The spinless Salpeter equation for two massless quarks in a Coulomb, logarithmic and linear potential

In the continuum in three dimensions (ħ = c = 1, r in GeV⁻¹), H = 2|p| + V(r), with V = −0.25/r + 0.4 ln r + 0.1r. Bound the lowest level E for ℓ = 0, 1 and 3. Gaps are relative to the kinetic energy.

Bounds are rounded outwards (lower ones down, upper ones up). Gaps and other percentages come from the printed numbers.

Two local substitutes for the root give lower bounds. One is Herbst's inequality, which in the sector ℓ is |p| ≥ C/r with C = 2Γ(ℓ/2 + 1)²/Γ(ℓ/2 + ½)². The other uses that the square root is operator monotone: for any φ(r), p² ≥ M = φ′ + (2ℓ + 2)φ/r − φ², so H ≥ V + 2√M if M ≥ 0. From above, the root lies below each tangent (p² + μ²)/(2μ), which gives a Schrödinger operator, and Ritz's method can take it exactly in momentum space. All bounds are proved in interval arithmetic. Brackets show the gap to the best bound on the other side.

For ℓ = 0, where the kinetic energy is about 0.828 (uncertified):
- With C = 2/π, V + 2C/r ≥ 0.9834, with its minimum at r ≈ 1.8, so E ≥ 0.983 (49%).
- φ = 0.5/r gives M = 0.25/r² and E ≥ 0.810 (70%), tightest at r ≈ 1.4.
- φ = 0.1/r + 0.89r/(4 + r²) gives M = 0.09/r² + 2.492/(4 + r²) − 2.5721r²/(4 + r²)² and E ≥ 1.161 (28%), tightest at r ≈ 2.7.
- The best φ solves a Klein–Gordon problem: a validated node count shows p² ≥ max(1.236 − V, 0)²/4, so E ≥ 1.236 (19%).
- The tangent μ = 0.42 adds 0.42 to the level of p²/0.42 + V, at most 1.0740, so E ≤ 1.494 (31%).
- The radial function e^(−0.49r) has ⟨V⟩ ≈ 0.5608 and ⟨p²⟩ = 0.2401, so Jensen's inequality would put its kinetic term below 0.9800. Its momentum density, ∝ p²/(p² + 0.2401)⁴, gives about 0.8318, so E ≤ 1.393 (19%).
- Polynomials of 4, 6 and 8 terms times e^(−0.8r) give E ≤ 1.39319, 1.39234 and 1.39224 (0.9 s).
So 1.236 ≤ E ≤ 1.39224, a gap of 19%. The last Ritz step gained under 0.1% of that.

For ℓ = 1, where the kinetic energy is about 0.940 (uncertified):
- With C = π/2, V + 2C/r ≥ 1.6747, with its minimum at r ≈ 3.7, so E ≥ 1.674 (28%).
- φ = 1.5/r gives M = 2.25/r² and E ≥ 1.636 (33%), tightest at r ≈ 3.6.
- φ = 2.99/r − 2.3e^(−0.5r) gives M = 0.0299/r² + 4.554e^(−0.5r)/r + 1.15e^(−0.5r) − 5.29e^(−r) and E ≥ 1.813 (14%), tightest at r ≈ 2.8.
- φ = 0.65/r − 2.5e^(−0.5r) + 2.349r/(1 + r²) gives M = 1.5275/r² − 6.75e^(−0.5r)/r + 1.25e^(−0.5r) + 8.6913/(1 + r²) − 6.25e^(−r) + 11.745r e^(−0.5r)/(1 + r²) − 10.215801r²/(1 + r²)² and E ≥ 1.873 (7.3%), tightest at r ≈ 2.6.
- The best φ gives E ≥ 1.901 (4.3%).
- The tangent μ = 0.47 adds 0.47 to the level of p²/0.47 + V, at most 1.5383, so E ≤ 2.009 (11%).
- The radial function r e^(−0.52r) has ⟨V⟩ ≈ 1.0025 and ⟨p²⟩ = 0.2704, so Jensen's inequality would put its kinetic term below 1.0400. Its momentum density, ∝ p⁴/(p² + 0.2704)⁶, gives about 0.9416, so E ≤ 1.945 (4.7%).
- Polynomials of 4, 6 and 8 terms times r e^(−0.5r) give E ≤ 1.94185, 1.94175 and 1.94174 (1.1 s).
So 1.901 ≤ E ≤ 1.94174, a gap of 4.3%. The last Ritz step gained under 0.1% of that.

For ℓ = 3, where the kinetic energy is about 1.16 (uncertified):
- With C = 9π/8, V + 2C/r ≥ 2.447, with its minimum at r ≈ 6.5, so E ≥ 2.44 (16%).
- φ = 3.5/r gives M = 12.25/r² and E ≥ 2.43 (17%), tightest at r ≈ 6.5.
- φ = 6.8/r − 1.9r e^(−0.5r) gives M = 1.36/r² + 8.74e^(−0.5r) + 0.95r e^(−0.5r) − 3.61r²e^(−r) and E ≥ 2.579 (4.1%), tightest at r ≈ 4.6 and 9.0.
- φ = 0.8/r − 0.78r e^(−0.5r) + 0.834e^(−0.05r) gives M = 4.96/r² + 5.3376e^(−0.05r)/r − 0.0417e^(−0.05r) − 0.695556e^(−0.1r) − 5.772e^(−0.5r) + 0.39r e^(−0.5r) + 1.30104r e^(−0.55r) − 0.6084r²e^(−r) and E ≥ 2.601 (2.2%), tightest at r ≈ 3.9 and 8.2.
- The best φ gives E ≥ 2.615 (1.0%).
- The tangent μ = 0.59 adds 0.59 to the level of p²/0.59 + V, at most 2.0812, so E ≤ 2.672 (4.9%).
- The radial function r³ e^(−0.62r) has ⟨V⟩ ≈ 1.4573 and ⟨p²⟩ = 0.3844, so Jensen's inequality would put its kinetic term below 1.2400. Its momentum density, ∝ p⁸/(p² + 0.3844)¹⁰, gives about 1.1731, so E ≤ 2.631 (1.4%).
- Polynomials of 4, 6 and 8 terms times r³ e^(−0.6r) give E ≤ 2.62672, 2.62667 and 2.62666 (1.1 s).
So 2.615 ≤ E ≤ 2.62666, a gap of 1.0%. The last Ritz step gained under 0.1% of that.

The step from ℓ = 0 to ℓ = 1 is therefore between 0.50 and 0.71 GeV.